Glauber dynamics of the hard-core gas on the Lieb lattice

Every site of the Lieb lattice (each corner site has 4 neighbours; each edge site has 2 neighbours) has a particle (●) or none (○). A configuration's weight has a factor 0 per bond with both ends occupied, 3 per particle on corner sites and 1/4 per particle on edge sites. At rate 1 each site is redrawn given the rest. Bound the generator's least nonzero decay rate Δ, for all large periodic systems whose sides are multiples of 6 cells.

All bounds and ranges are rounded outwards (lower limits down, upper ones up). The percentage width comes from the printed bounds.

Dobrushin's bound. A one-site difference between two coupled copies heals at rate 1. It spreads to a neighbour no faster than its influence, the total variation by which it changes that neighbour's law. So Δ ≥ 1 − Σ influence. Throughout, outside neighbours are treated as independent, even if shared or adjacent, which only adds cases. A site's law, as one neighbour (the partner) changes, with one row for each value of its odds:
other neighbours | odds ●:○ without the partner | P(●) if the partner is ●, ○ | influence
corner site:
●●● | 0:1 | 0, 0 | 0
○○○ | 3:1 | 0, 3/4 | 3/4
edge site:
● | 0:1 | 0, 0 | 0
○ | 1:4 | 0, 1/5 | 1/5
Here weighting corner and edge sites 3:4 multiplies each term by the neighbour's weight over the site's, and 1 − max((16/3)·1/5, (3/2)·3/4) is −1/8, so it fails.

Pairs. Minus the generator is a sum H of projectors hₓ = 1 − (conditional average over site x), which commute unless adjacent, so H² ≥ H + Σ{h,h′} over bonds. Also {h,h′} ≥ −c(th + h′/t) for any t > 0, with c the two sites' maximal correlation given the rest. The largest distinct values:
their odds without each other | joint weights | c²
3:1, 1:4 | [[0,12], [1,4]] | 12²/(12·5·1·16) = 3/20
So c ≤ 0.3873. Then weighting corner and edge sites 7:5 multiplies each term by the neighbour's weight over the site's, and 1 − max((20/7)·0.3873, (14/5)·0.3873) is about −0.11, so it fails.

Clusters. A semidefinite program shares the products in H² among the bonds and the connected sets of k sites, so that each set's Σb{h,h′} + Σah is ≥ 0 for every boundary. Then Δ ≥ 1 − Σa, summed over the sets that contain a site.
k | shapes | boundary cases | Δ ≥ (each a constant) | Δ ≥ (each a depends on the neighbours) | unknowns in the latter | seconds
2 | 1 | 3 | fails (≈ −0.095) | fails (≈ −0.095) | 2 | 0.01
3 | 2 | 11 | 0.225 | 0.225 | 10 | 0.02
4 | 2 | 18 | 0.246 | 0.246 | 16 | 0.05
5 | 4 | 36 | 0.264 | 0.264 | 35 | 0.1
Without the positive products of non-neighbours, k = 5 gives 0.0327.

Upper bound. Δ ≤ ⟨H²⟩/⟨H⟩ for any test function. Take Σεₓuₓ, with u = 1, 0 on ●, ○ and ε alternating in sign, of size 1:2 on corner and edge sites. With dₓ = hₓuₓ, the ratio is 1 + 2Σ_bonds Re(ε*ε′)⟨dd′⟩/Σ_sites |ε|²⟨d²⟩. Each average lies between its extremes over all boundary conditions of a surrounding patch:
patch | ⟨d²⟩ corner | ⟨d²⟩ edge | ⟨dd′⟩ | Δ ≤
6 sites (0.01 s) | 0.137 to 0.185 | 0.0123 to 0.0718 | 0.0073 to 0.0353 | 0.847
10 sites (0.02 s) | 0.137 to 0.176 | 0.0128 to 0.03 | 0.0073 to 0.0142 | 0.720
14 sites (0.03 s) | 0.145 to 0.176 | 0.0153 to 0.03 | 0.008 to 0.0137 | 0.693
20 sites (0.6 s) | 0.161 to 0.176 | 0.0161 to 0.0278 | 0.0089 to 0.0137 | 0.643
Per cell, the last is 1 + (−16·0.0089)/(0.176 + 8·0.0278). So 0.264 ≤ Δ ≤ 0.643, a width of 59% of the upper bound.